When does a Dirac level dive? Critical couplings of a Gaussian charge

In the continuum in three dimensions (ħ = c = 1, unit mass), the radial Dirac equations are G′ + κG/r = (1 + E − V)F and F′ − κF/r = (1 − E + V)G. Here V = −ζf, with f = erf(79r)/r. For κ = −1, 1 and −2, bound the ζ at which the lowest level reaches the lower continuum, E = −1. Errors are relative to that ζ.

Bounds are rounded outwards (lower ones down, upper ones up). Errors come from the printed numbers.

At E = −1, eliminating F leaves the form ∫[(G′ + κG/r)²/(ζf) + (2 − ζf)G²] dr, which is positive until the level dives. Completing the square with any y(r) gives ζ ≥ inf L, where L = (2 + y′ − 2κy/r)/((1 + y²)f). Setting the form to zero for a trial G, with averages in G², gives ζ ≤ (1 + √(1 + PK))/P, with P = ⟨f⟩ and K = ⟨(G′/G + κ/r)²/f⟩. From a simple start, and with coefficients from convex optimization, each step adds the term that does best and can be rounded and proved in interval arithmetic, with near ties going to the shorter formula. A few of the others, picked by rank, are compared with it, using unrounded and uncertified optima. The tables give L at a few radii, the lower bound's error, and the time to round and prove it. Errors are measured from the middle of a validated node count's interval.

Take κ = −1.
1. With y = 1, L = (2 + 2/r)/(2f) ≥ 1.02, tightest at r ≈ 0.027.
2. Adding ln(1 + 200r) removes 79% of the error. That gain would be 99% as large with 1/(0.02 + r) and 47% with e^(−5r). With y = 0.09 + 0.36 ln(1 + 200r), y′ + 2y/r = 0.18/r + 0.72 ln(1 + 200r)/r + 72/(1 + 200r) and L ≥ 1.18, tightest at r ≈ 0.021 and 0.30.
3. Adding r/√(0.0004 + r²) removes 44% of the error. That gain would be 94% as large with r/(0.0025 + r²) and 53% with r/(0.01 + r). The constant drops out. With y = 0.3 ln(1 + 200r) + 0.24r/√(0.0004 + r²), y′ + 2y/r = 0.6 ln(1 + 200r)/r + 60/(1 + 200r) + 12(3 + 5000r²)/(1 + 2500r²)^(3/2) and L ≥ 1.199, tightest at r ≈ 0.022 and 0.16.
4. Adding ln(1 + 20r) removes 68% of the error. That gain would be 99% as large with r/(0.01 + r) and 3.0% with r e^(−20r). With y = −0.06 ln(1 + 200r) + 0.752r/√(0.0004 + r²) + 0.525 ln(1 + 20r), y′ + 2y/r = −0.12 ln(1 + 200r)/r − 12/(1 + 200r) + 37.6(3 + 5000r²)/(1 + 2500r²)^(3/2) + 1.05(ln(1 + 20r)/r + 10/(1 + 20r)) and L ≥ 1.2155, tightest at r ≈ 0.024, 0.048 and 0.34.
A node count gives 1.22328 < ζ < 1.22329.
step | L(0.007) | L(0.022) | L(0.061) | L(0.19) | L(0.7) | error | time
1 | 1.78 | 1.04 | 1.06 | 1.19 | 1.70 | 17% | 10 ms
2 | 1.570 | 1.182 | 1.223 | 1.189 | 1.222 | 3.5% | 50 ms
3 | 1.493 | 1.200 | 1.210 | 1.201 | 1.295 | 2.0% | 90 ms
4 | 1.3117 | 1.2162 | 1.2166 | 1.2200 | 1.2351 | 0.64% | 0.2 s
G = r e^(−20r) has P ≈ 19.1044 and K = ⟨20²/f⟩ ≈ 30.0451, so ζ ≤ 1.308 (6.9%). G = r^(3/2) e^(−12r^(1/3)) has P ≈ 13.1955 and K = ⟨(0.5/r − 4/r^(2/3))²/f⟩ ≈ 17.5629, so ζ ≤ 1.2320 (0.71%).

Take κ = 1.
1. With y = −1, L = (2 + 2/r)/(2f) ≥ 1.02, tightest at r ≈ 0.027.
2. Adding 1/√r removes 75% of the error. That gain would be 93% as large with 1/r. The constant drops out. With y = −0.193/√r, y′ − 2y/r = 0.4825/r^(3/2) and L ≥ 1.236, tightest at r ≈ 0.019 and 0.16.
3. Adding e^(−200r) removes 48% of the error. That gain would be 66% as large with r/(0.0004 + r²). With y = −0.206/√r − 4.5e^(−200r), y′ − 2y/r = 0.515/r^(3/2) + (9/r + 900)e^(−200r) and L ≥ 1.27, tightest at r ≈ 0.0088, 0.021 and 0.15.
A node count gives 1.3069 < ζ < 1.3070.
step | L(0.006) | L(0.018) | L(0.046) | L(0.13) | L(0.5) | error | time
1 | 2.02 | 1.07 | 1.05 | 1.13 | 1.50 | 22% | 10 ms
2 | 1.741 | 1.238 | 1.294 | 1.242 | 1.566 | 5.4% | 40 ms
3 | 1.292 | 1.273 | 1.299 | 1.273 | 1.593 | 2.8% | 0.1 s
G = r² e^(−32r) has P ≈ 15.9131 and K = ⟨(3/r − 32)²/f⟩ ≈ 32.8141, so ζ ≤ 1.51 (16%). G = r² e^(−14r^(1/3)) has P ≈ 9.88629 and K = ⟨(3/r − 14/(3r^(2/3)))²/f⟩ ≈ 14.7573, so ζ ≤ 1.328 (1.6%).

Take κ = −2.
1. With y = 1, L = (2 + 4/r)/(2f) ≥ 2.03, tightest at r ≈ 0.029.
2. Adding r/(0.02 + r) removes 80% of the error. That gain would be 92% as large with r/(0.0001 + r²). The constant drops out. With y = 1.33r/(0.02 + r), y′ + 4y/r = 332.5(1 + 40r)/(1 + 50r)² and L ≥ 2.157, tightest at r ≈ 0.020 and 0.13.
3. Adding r e^(−10r) removes 41% of the error. That gain would be 97% as large with r/(0.01 + r²). With y = 1.55r/(0.02 + r) − 4.8r e^(−10r), y′ + 4y/r = 387.5(1 + 40r)/(1 + 50r)² + (48r − 24)e^(−10r) and L ≥ 2.17, tightest at r ≈ 0.023 and 0.077.
A node count gives 2.1889 < ζ < 2.1890.
step | L(0.01) | L(0.026) | L(0.062) | L(0.16) | L(0.5) | error | time
1 | 2.73 | 2.03 | 2.06 | 2.16 | 2.50 | 7.3% | 10 ms
2 | 2.372 | 2.171 | 2.184 | 2.161 | 2.339 | 1.5% | 40 ms
3 | 2.462 | 2.173 | 2.172 | 2.187 | 2.212 | 0.87% | 50 ms
G = r² e^(−42r) has P ≈ 20.7386 and K = ⟨42²/f⟩ ≈ 105.099, so ζ ≤ 2.30 (5.1%). G = r^(5/2) e^(−20r^(1/3)) has P ≈ 15.2988 and K = ⟨(0.5/r − 20/(3r^(2/3)))²/f⟩ ≈ 69.7533, so ζ ≤ 2.202 (0.60%).

The local and trial bounds alone prove that κ = −1 dives before κ = 1, and prove that κ = 1 dives before κ = −2. With ζ = Z/137, they put the critical charge for κ = −1 between 166.5 and 168.8.